Is there a bond in the 3dδg state of an electron and the charges 1.5 and 1.5?

An electron in ℝ³ has H = −½Δ − 1.5/r_A − 1.5/r_B in atomic units, with A and B fixed R apart. In ξ = (r_A+r_B)/R and η = (r_B−r_A)/R, the level that becomes 3d in the united atom, 3dδg, has axial angular momentum m = 2, no node in ξ and no node in η. With its energy E(R), does W = E + 2.25/R have a well, or dip under its limit at infinite R?

Bounds are rounded outwards (lower ones down, upper ones up), with R²E rounded down, distances after "good to" up and chords' coefficients to the nearest. The percentage and the limit on t come from the printed numbers, and are rounded down.

At large R, 3dδg becomes the symmetric pair of n = 3 parabolic states with n₁ = 0, n₂ = 0, at −1/8. There W ≈ −1/8 + 3/(4R) + 24/R³ (uncertified), which repels at long range through the charges 1.5 and 0.5 of the fragments.

With E = −2p²/R², 2r_Ar_B(H−E) is the sum of X = −∂(ξ²−1)∂ + 4/(ξ²−1) + p²(ξ²−1) − 3Rξ on ξ > 1 and Y = −∂(1−η²)∂ + 4/(1−η²) + p²(1−η²) on |η| < 1. X's lowest eigenvalue α and Y's lowest β grow with p and cancel at the level, so 3dδg lies above a trial energy exactly when α + β > 0 there. On Laguerre and Legendre series, X and Y are diagonal plus a sum of squares. Dropping the squares beyond a cut gives exact floors under α and β, and zeroing the coefficients beyond it gives ceilings. At R = 13.4, cuts at N Laguerre and L Legendre terms of the right parity give:
N | L | W ≥ | W ≤ | above −1/8?
2 | 2 | −0.1215 | −0.0713 | yes
2 | 3 | −0.0728 | −0.0718 | yes
3 | 4 | −0.0720 | −0.0719 | yes

By the virial theorem the product RE falls as R grows, with slope −⟨−½Δ⟩. So a floor under E at R keeps W ≥ −1/8 inwards as far as (RE + 2.25)/(−1/8). From R = 60:
E(60) ≥ −0.15, so RW ≥ 60×(−0.15) + 2.25 = −6.75, good to 54.
E(54) ≥ −0.153, so RW ≥ 54×(−0.153) + 2.25 = −6.012, good to 48.1.
E(48.1) ≥ −0.157, so RW ≥ 48.1×(−0.157) + 2.25 = −5.3017, good to 42.5.
E(42.5) ≥ −0.161, so RW ≥ 42.5×(−0.161) + 2.25 = −4.5925, good to 36.8.
E(36.8) ≥ −0.166, so RW ≥ 36.8×(−0.166) + 2.25 = −3.8588, good to 30.9.
E(30.9) ≥ −0.174, so RW ≥ 30.9×(−0.174) + 2.25 = −3.1266, good to 25.1.
E(25.1) ≥ −0.185, so RW ≥ 25.1×(−0.185) + 2.25 = −2.3935, good to 19.2.
E(19.2) ≥ −0.204, so RW ≥ 19.2×(−0.204) + 2.25 = −1.6668, good to 13.4.
E(13.4) ≥ −0.24, so RW ≥ 13.4×(−0.24) + 2.25 = −0.966, good to 7.8.
E(7.8) ≥ −0.311, so RW ≥ 7.8×(−0.311) + 2.25 = −0.1758, good to 1.5.
E(1.5) ≥ −0.474, so RW ≥ 1.5×(−0.474) + 2.25 = 1.539, which isn't negative.
These 11 steps (70 ms) prove W ≥ −1/8 for all R ≤ 60. They exclude neither a well above −1/8 nor one beyond 60. The 0.75/R alone would allow steps of 0.75/(1/8) ≈ 6; the first is 6, and the shortest but the last 5.6.

As the lowest level of its symmetry, 3dδg also has a concave R²E, since in lengths scaled by R it is the minimum of expectation values that are linear in R. So its chords are floors, and 4 of them (with coefficients shown rounded) do the same work:
0 to 5: R²E from 0 to −9.25, so W ≥ 0.4/R ≥ 0.08000
5 to 10: R²E from −9.25 to −27.7, so W ≥ 9.2/R² − 1.44/R ≥ −0.05200
10 to 30: R²E from −27.7 to −157.06, so W ≥ 36.98/R² − 4.218/R ≥ −0.12028
30 to 60: R²E from −157.06 to −539.69, so W ≥ 225.57/R² − 10.5043/R ≥ −0.12230

At R = 13.4, E ≤ −0.23988 lies at least 0.114 under −1/8, which is at least 67.8% of the repulsion 2.25/13.4. Multiplying both charges by t and dividing R by t multiplies E by t² and the repulsion by t³, so 3dδg would dip under its limit for t < 0.678.